Sharing out the kinetic energy in H₆⁵⁺ as a twisted trigonal prism

Nuclei 1–3 (charge 1) are at height z = 1.8, 1.8 from the z axis, at azimuths 15°, 135° and 255°; nuclei 4–6 (charge 1) are at height z = −1.8, 1.8 from the z axis, at azimuths −15°, 105° and 225°. They are held fixed. An electron in ℝ³, at distances r₁, …, r₆ from them, has H = −½Δ − 1/r₁ − … − 1/r₆ in atomic units. How well do fragments of fewer than 6 nuclei bound its ground energy E from below?

Bounds are rounded outwards (lower ones down, upper ones up), and distances before "or more" down. Gaps, and the percentages of them closed, come from the printed bounds.

The point group D₃ makes all 6 sites equivalent. The distances are
site | to 1 | to 2 | to 3 | to 4 | to 5 | to 6
1 | 0 | 3.12 | 3.12 | 3.72 | 4.41 | 5.01

If H is an average of Hamiltonians with charges on fewer sites, E is at least the average of their ground energies, since H's ground state is a trial state for each of these fragments. If each fragment's weight is shared among its images under D₃, it's enough to match the total charge 6 on {1–6}. Single atoms do best with charge 6 each, which gives E ≥ −18. For more sites, a search with linear programs picks weights, and charges in steps of 0.5. Pairs are certified in spheroidal coordinates, larger fragments by Birman–Schwinger.

With nearest-neighbour pairs:
−½Δ − 3/r₁ − 3/r₂ (sites 3.12 apart) ≥ −5.471, weight 1
Its images average to H, so E ≥ −5.471.

With all pairs:
−½Δ − 3/r₁ − 3/r₆ (sites 5.01 apart) ≥ −5.100, weight 1
Its images average to H, so E ≥ −5.100.

With triples:
−½Δ − 2/r₁ − 2/r₂ − 2/r₆ (sites 3.12, 5.01, 4.41 apart) ≥ −3.161, weight 1
Its images average to H, so E ≥ −3.161.

With quadruples:
−½Δ − 1.5/r₁ − 1.5/r₂ − 1.5/r₄ − 1.5/r₆ (sites 3.12, 3.72, 5.01, 5.01, 4.41, 3.12 apart) ≥ −2.422, weight 1
Its images average to H, so E ≥ −2.422.

With quintuples:
−½Δ − 1/r₁ − 1/r₂ − 1/r₃ − 1/r₄ − 1/r₅ (sites 3.11 or more apart) ≥ −1.812, weight 3/5
−½Δ − 1.5/r₁ − 1.5/r₂ − 1.5/r₃ − 1.5/r₄ − 1.5/r₅ ≥ −3.018, weight 2/5
The charges add up: (3/5)(5) + (2/5)(7.5) = 6 on {1–6}. So E ≥ −(3/5)(1.812) − (2/5)(3.018) ≥ −2.295.

All 6 nuclei together, with 15 Sturmian shells each, give −2.1098 ≤ E ≤ −2.1059 in 4.3 s. Gaps are measured from −2.1059.
fragments | site sets tried | lower | gap/(−E) | previous gap closed | added time
atoms | 1 | −18 | 755% | – | –
nearest-neighbour pairs | 1 | −5.471 | 160% | 79% | 80 ms
all pairs | 4 | −5.100 | 142% | 11% | 0.2 s
triples | 4 | −3.161 | 50% | 65% | 7.1 s
quadruples | 4 | −2.422 | 15% | 70% | 9.3 s
quintuples | 1 | −2.295 | 9.0% | 40% | 8.8 s
About 11% of the last gap is slack in the fragments' own floors, judging by uncertified energies.

By weight, the chosen pairs are 5.01 apart, against 3.88 over all 15 pairs. Searching again without one pair and its equivalents takes −5.100 to −5.182 for {1,6}. The pair bound lets each fragment choose its own state, with these uncertified moments:
state | ⟨−½Δ⟩ | ⟨1/r⟩ at 1–6
{1,6}, charges 3, 3 | 4.50 | 1.60
all 6 | 0.35 | 0.409
On average they pay 4.50 of kinetic energy for 9.60 of attraction, where the real state pays 0.35 for 2.5.

The nuclei repel by at least 4.011, so the −3.161 from triples, unlike the atoms' bound, puts this geometry above −0.5, the energy of hydrogen and 5 distant bare nuclei.